Classical Heisenberg spins on the diamond lattice, with J₁, J₂, J₃, J₄ and J₅

The infinite diamond lattice has sites (0,0,0), (1,1,1), repeated with periods (2,2,0), (2,0,2) and (0,2,2), with metric R² = x² + y² + z². Each site has a classical unit vector S in three dimensions, and H = Σ J Sᵢ·Sⱼ, counting each pair once, with couplings labelled by symmetry class.

class | R² | example | pairs per site
1 | 3 | (0,0,0) to (1,1,1) | 2
2 | 8 | (0,0,0) to (2,2,0) | 6
3 | 11 | (0,0,0) to (−3,1,1) | 6
4 | 16 | (0,0,0) to (4,0,0) | 3
5 | 19 | (0,0,0) to (3,3,1) | 6

Bound the ground-state energy per site, E₀, for (J₁, J₂, J₃, J₄, J₅) = (−10, 5, 7, −6, 3), (20, −5, 9, −2, −3), (−10, 3, −1, −4, −3) and (−12, 10, 3, 10, 13).

Decimal bounds are rounded outwards (lower ones down, upper ones up). The field that saturates the spins is rounded up, and gaps come from the printed bounds.

The Luttinger–Tisza method relaxes |S| = 1 on every site to ⟨|S|²⟩ = 1 on average. The energy is then a quadratic form in Fourier modes, so E₀ ≥ min λ(k), where λ is the lowest eigenvalue of Λ = ½ Σ J e^(ik·r), summed over the separations r from one sublattice to another. Here k·r = ux + vy + wz, and the sublattices are those of (0,0,0) and (1,1,1). The nonzero upper entries are
Λ₁₁ = Λ₂₂ = 2J₂(cos 2u cos 2v + cos 2u cos 2w + cos 2v cos 2w) + J₄(cos 4u + cos 4v + cos 4w)
Λ₁₂ = 2J₁(cos u cos v cos w − i sin u sin v sin w) + 2J₃(cos 3u cos v cos w + i sin 3u sin v sin w + cos u cos 3v cos w + i sin u sin 3v sin w + cos u cos v cos 3w + i sin u sin v sin 3w) + 2J₅(cos 3u cos 3v cos w − i sin 3u sin 3v sin w + cos 3u cos v cos 3w − i sin 3u sin v sin 3w + cos u cos 3v cos 3w − i sin u sin 3v sin 3w)

Symmetric points of the zone, with some exact eigenvalues, are:
k₁ = (0°, 0°, 0°): 6J₂ + 3J₄ − 2J₁ − 6J₃ − 6J₅, 2J₁ + 6J₂ + 6J₃ + 3J₄ + 6J₅
k₂ = (90°, 0°, 0°): 3J₄ − 2J₂ (×2)
k₃ = (90°, 45°, 0°): J₄ − 2J₂ (×2)
k₄ = (45°, 45°, 45°): 3J₃ − J₁ − 3J₄ − 3J₅, J₁ − 3J₃ − 3J₄ + 3J₅

For (−10, 5, 7, −6, 3), in terms of each class's mean C = ⟨Sᵢ·Sⱼ⟩, the energy per site is E = −20C₁ + 30C₂ + 42C₃ − 18C₄ + 18C₅ ≥ −128. A squared sum of the spins a, b, c, … of a cluster is never negative, and averaging it over the cluster's symmetry images constrains these means. Brackets give the classes of its pairs. Elaborate squares can do better than simple ones, but are listed only where they match the best bound from λ.
On the tetrahedron a (0,0,0), b (4,0,0), c (1,−3,1), d (1,−1,3) [cd in class 2; ac, ad in 3; ab in 4; bc, bd in 5], L₁ = ⟨|2b + c + d − a|²⟩ = 7 + 2C₂ − 4C₃ − 4C₄ + 8C₅ ≥ 0.
On the octahedron a (3,1,−1), b (1,3,−1), c (0,0,0), d (3,3,1), e (2,0,2), f (0,2,2) [ab, ad, bd, ce, cf, ef in 2; ac, ae, bc, bf, de, df in 3; af, be, cd in 5], ⟨|a + b + c + d + e + f|²⟩ = 6 + 12C₂ + 12C₃ + 6C₅, so L₂ = 1 + 2C₂ + 2C₃ + C₅ ≥ 0.
On a (1,−1,−1), b (0,0,0), c (4,0,0), d (1,1,1) [ab, bd in 1; ad in 2; ac, cd in 3; bc in 4], L₃ = ⟨|a − 2b + c + d|²⟩ = 7 − 8C₁ + 2C₂ + 4C₃ − 4C₄ ≥ 0.
On the tetrahedron a (0,0,0), b (4,0,0), c (1,−3,1), d (1,1,1) [ad in 1; ac, bd in 3; ab, cd in 4; bc in 5], ⟨|a − b + c − d|²⟩ = 4 − 2C₁ + 4C₃ − 4C₄ − 2C₅, so L₄ = 2 − C₁ + 2C₃ − 2C₄ − C₅ ≥ 0.
On the tetrahedron a (0,0,0), b (4,0,0), c (1,1,1), d (3,3,1) [ac in 1; cd in 2; bc, bd in 3; ab in 4; ad in 5], L₅ = ⟨|2a − b − c + d|²⟩ = 7 − 4C₁ − 2C₂ − 4C₄ + 4C₅ ≥ 0. So E + 917/22 = (3/88)L₁ + (166/11)L₂ + (119/88)L₃ + (36/11)L₄ + (65/44)L₅ ≥ 0.
In floating point, λ = −28, −28, −16, −4 at the symmetric points. The least found is −37.0831, at k = (74.8°, 0°, 0°). A grid of N steps along each reciprocal period misses at most B(2π/N)²/8, where B sums bounds on Λ's second derivatives in those phases. With B = 261, the grids N = 8, 64, 8192 (refined only where needed, in interval arithmetic) have the least λ = −34.8054, −37.0307, −37.0831, and so prove E₀ ≥ −55.0, −37.35, −37.0832, in 0.8 s.
Coplanar spins at azimuth k·r + φ on the site at r (one φ for each sublattice), with k = (74.8°, 0°, 0°), φ = (0°, 0°), all at polar angle 90° (as whenever none is given), have C = (0.262189, −0.241676, −0.063365, 0.829287, −0.388919) and E ≤ −37.0830. So −37.0832 ≤ E₀ ≤ −37.0830. Relative to the size of the upper bound, the gaps were 245% (bonds), 12% (squares) and 0.00054% (Luttinger–Tisza, all from the grid and rounding). The lower bound used only ⟨|S|²⟩ = 1, so it holds for every mode. The uniform mode has eigenvalue 52, so at magnetization M, E ≥ −37.0832 + 89.0832M², and a field h ≥ 178.17, which adds −hM, saturates the spins.

For (20, −5, 9, −2, −3), E = 40C₁ − 30C₂ + 54C₃ − 6C₄ − 18C₅ ≥ −148.
On (0,0,0), (2,2,0), (−1,1,3) [ab in 2; ac in 3; bc in 5], ⟨|2a − b + c|²⟩ = 6 − 4C₂ + 4C₃ − 2C₅, so L₆ = 3 − 2C₂ + 2C₃ − C₅ ≥ 0. So E + 112 = 3L₄ + 15L₆ + 43(1 + C₁) + 18(1 + C₃) ≥ 0.
Here λ = −112, 4, 8, −10 at the symmetric points. The least found is −112, at k₁.
Collinear spins with k = (0°, 0°, 0°), φ = (0°, 180°) have C = (−1, 1, −1, 1, −1) and E = −112. So E₀ = −112. The gaps were 32% (bonds) and 0 (squares).

For (−10, 3, −1, −4, −3), E = −20C₁ + 18C₂ − 6C₃ − 12C₄ − 18C₅ ≥ −74.
On the tetrahedron a (3,1,−1), b (0,0,0), c (3,−1,1), d (0,2,2) [ac, bd in 2; ab, bc in 3; ad, cd in 5], ⟨|b + d − a − c|²⟩ = 4 + 4C₂ − 4C₃ − 4C₅, so L₇ = 1 + C₂ − C₃ − C₅ ≥ 0.
On the tetrahedron a (−1,1,−1), b (0,0,0), c (2,2,0), d (1,1,1) [ab, bd, cd in 1; ad, bc in 2; ac in 3], ⟨|a − b − c + d|²⟩ = 4 − 6C₁ + 4C₂ − 2C₃, so L₈ = 2 − 3C₁ + 2C₂ − C₃ ≥ 0. So E + 38 = (24/5)L₄ + (66/5)L₇ + (12/5)L₈ + 8(1 − C₁) + (12/5)(1 − C₄) ≥ 0.
Here λ = −38, −18, −10, −4 at the symmetric points. The least found is −38, at k₁.
Collinear spins with k = (0°, 0°, 0°), φ = (0°, 0°) have C = (1, 1, 1, 1, 1) and E = −38. So E₀ = −38. The gaps were 95% (bonds) and 0 (squares).

For (−12, 10, 3, 10, 13), E = −24C₁ + 60C₂ + 18C₃ + 30C₄ + 78C₅ ≥ −210.
On a (2,−2,0), b (0,0,0), c (4,0,0), d (2,2,0), e (1,−1,3), f (3,1,3) [ab, ac, bd, cd, ef in 2; ae, be, cf, df in 3; ad, bc in 4; af, bf, ce, de in 5], ⟨|a + b + c + d + e + f|²⟩ = 6 + 10C₂ + 8C₃ + 4C₄ + 8C₅, so L₉ = 3 + 5C₂ + 4C₃ + 2C₄ + 4C₅ ≥ 0.
On a (2,−2,0), b (0,0,0), c (4,0,0), d (2,2,0), e (3,−1,1), f (1,1,1) [ae, bf, ce, df in 1; ab, ac, bd, cd, ef in 2; af, be, cf, de in 3; ad, bc in 4], ⟨|a + b + c + d − e − f|²⟩ = 6 − 8C₁ + 10C₂ − 8C₃ + 4C₄, so L₁₀ = 3 − 4C₁ + 5C₂ − 4C₃ + 2C₄ ≥ 0.
On a (0,0,0), b (−2,2,0), c (1,1,1), d (−2,0,2), e (1,3,3) [ac in 1; ab, ad, bd, ce in 2; bc, cd in 3; ae, be, de in 5], ⟨|a + b − c + d + 2e|²⟩ = 8 − 2C₁ + 2C₂ − 4C₃ + 12C₅, so L₁₁ = 4 − C₁ + C₂ − 2C₃ + 6C₅ ≥ 0.
On a (0,0,0), b (4,0,0), c (1,1,1), d (3,3,1), e (3,1,3) [ac in 1; cd, ce, de in 2; bc, bd, be in 3; ab in 4; ad, ae in 5], ⟨|2a + b − c + d + e|²⟩ = 8 − 4C₁ − 2C₂ + 2C₃ + 4C₄ + 8C₅, so L₁₂ = 4 − 2C₁ − C₂ + C₃ + 2C₄ + 4C₅ ≥ 0.
On a (1,−1,−1), b (0,0,0), c (−2,2,0), d (−2,0,2), e (0,2,2) [ab in 1; bc, bd, be, cd, ce, de in 2; ac, ad, ae in 5], ⟨|2a − b + c + d + e|²⟩ = 8 − 4C₁ + 12C₅, so L₁₃ = 2 − C₁ + 3C₅ ≥ 0. So E + 477/7 = (141/16)L₉ + (333/112)L₁₀ + (30/7)L₁₁ + (45/14)L₁₂ + (39/28)L₁₃ ≥ 0.
Here λ = 18, 10, −10, −48 at the symmetric points. The least found is −51.8771, at k = (38.1°, 38.1°, 38.1°). With B = 1017/2, the grids N = 8, 64, 8192 have the least λ = −48, −51.8753, −51.8771, and so prove E₀ ≥ −87.3, −52.49, −51.8772, in 1 s.
Coplanar spins with k = (38.1°, 38.1°, 38.1°), φ = (0°, −78°) have C = (−0.12847, 0.05690, 0.28644, −0.88620, −0.47364) and E ≤ −51.8767. So −51.8772 ≤ E₀ ≤ −51.8767. The gaps were 305% (bonds), 31% (squares) and 0.00096% (Luttinger–Tisza).